Is there a bond in the 7iφ state of NH⁷⁺?

An electron in ℝ³ has H = −½Δ − 7/r_A − 1/r_B in atomic units, with A and B fixed R apart. In ξ = (r_A+r_B)/R and η = (r_B−r_A)/R, the level that becomes 7i in the united atom, 7iφ, has axial angular momentum m = 3, no node in ξ and 3 nodes in η. With its energy E(R), does W = E + 7/R have a well, or dip under its limit at infinite R?

Bounds are rounded outwards (lower ones down, upper ones up), with distances after "good to" rounded up. The percentage and the limit on t come from the printed numbers, and are rounded down.

4fφ, 5gφ, 6hφ and 7iφ never cross, so at large R they end at −49/32 (n = 4 on A), −49/50 (n = 5 on A), −49/72 (n = 6 on A) and −1/2 (n = 7 on A), 7iφ with parabolic numbers n₁ = 0, n₂ = 3. There W ≈ −1/2 + 6/R − 9/(2R²) − 3/R³ (uncertified), which repels at long range through the charges 1 and 6 of the fragments.

With E = −2p²/R², 2r_Ar_B(H−E) is the sum of X = −∂(ξ²−1)∂ + 9/(ξ²−1) + p²(ξ²−1) − 8Rξ on ξ > 1 and Y = −∂(1−η²)∂ + 9/(1−η²) + p²(1−η²) − 6Rη on |η| < 1. X's lowest eigenvalue α and Y's fourth β grow with p and cancel at the level, so 7iφ lies above a trial energy exactly when α + β > 0 there. On Laguerre and Legendre series, X and Y are diagonal plus a sum of squares. Dropping the squares beyond a cut gives exact floors under α and β, and zeroing the coefficients beyond it gives ceilings. At R = 14, cuts at N Laguerre and L Legendre terms give:
N | L | W ≥ | W ≤ | above −1/2?
2 | 5 | −1.096 | 0.066 | undecided
2 | 7 | −0.584 | −0.015 | undecided
2 | 9 | −0.198 | −0.066 | yes
2 | 11 | −0.128 | −0.085 | yes
3 | 13 | −0.092 | −0.089 | yes

By the virial theorem the product RE falls as R grows, with slope −⟨−½Δ⟩. So a floor under E at R keeps W ≥ −1/2 inwards as far as (RE + 7)/(−1/2). From R = 80:
E(80) ≥ −0.514, so RW ≥ 80×(−0.514) + 7 = −34.12, good to 69.
E(69) ≥ −0.516, so RW ≥ 69×(−0.516) + 7 = −28.604, good to 58.
E(58) ≥ −0.519, so RW ≥ 58×(−0.519) + 7 = −23.102, good to 47.
E(47) ≥ −0.524, so RW ≥ 47×(−0.524) + 7 = −17.628, good to 36.
E(36) ≥ −0.532, so RW ≥ 36×(−0.532) + 7 = −12.152, good to 25.
E(25) ≥ −0.547, so RW ≥ 25×(−0.547) + 7 = −6.675, good to 14.
E(14) ≥ −0.59, so RW ≥ 14×(−0.59) + 7 = −1.26, good to 3.
E(3) ≥ −0.656, so RW ≥ 3×(−0.656) + 7 = 5.032, which isn't negative.
These 8 steps (80 ms) prove W ≥ −1/2 for all R ≤ 80. They exclude neither a well above −1/2 nor one beyond 80. The 6/R alone would allow steps of 6/(1/2) ≈ 12; the first is 11, and the shortest but the last 11.

At R = 14, E ≤ −0.5899 lies at least 0.0899 under −1/2, which is at least 17.9% of the repulsion 7/14. Multiplying both charges by t and dividing R by t multiplies E by t² and the repulsion by t³, so 7iφ would dip under its limit for t < 0.179.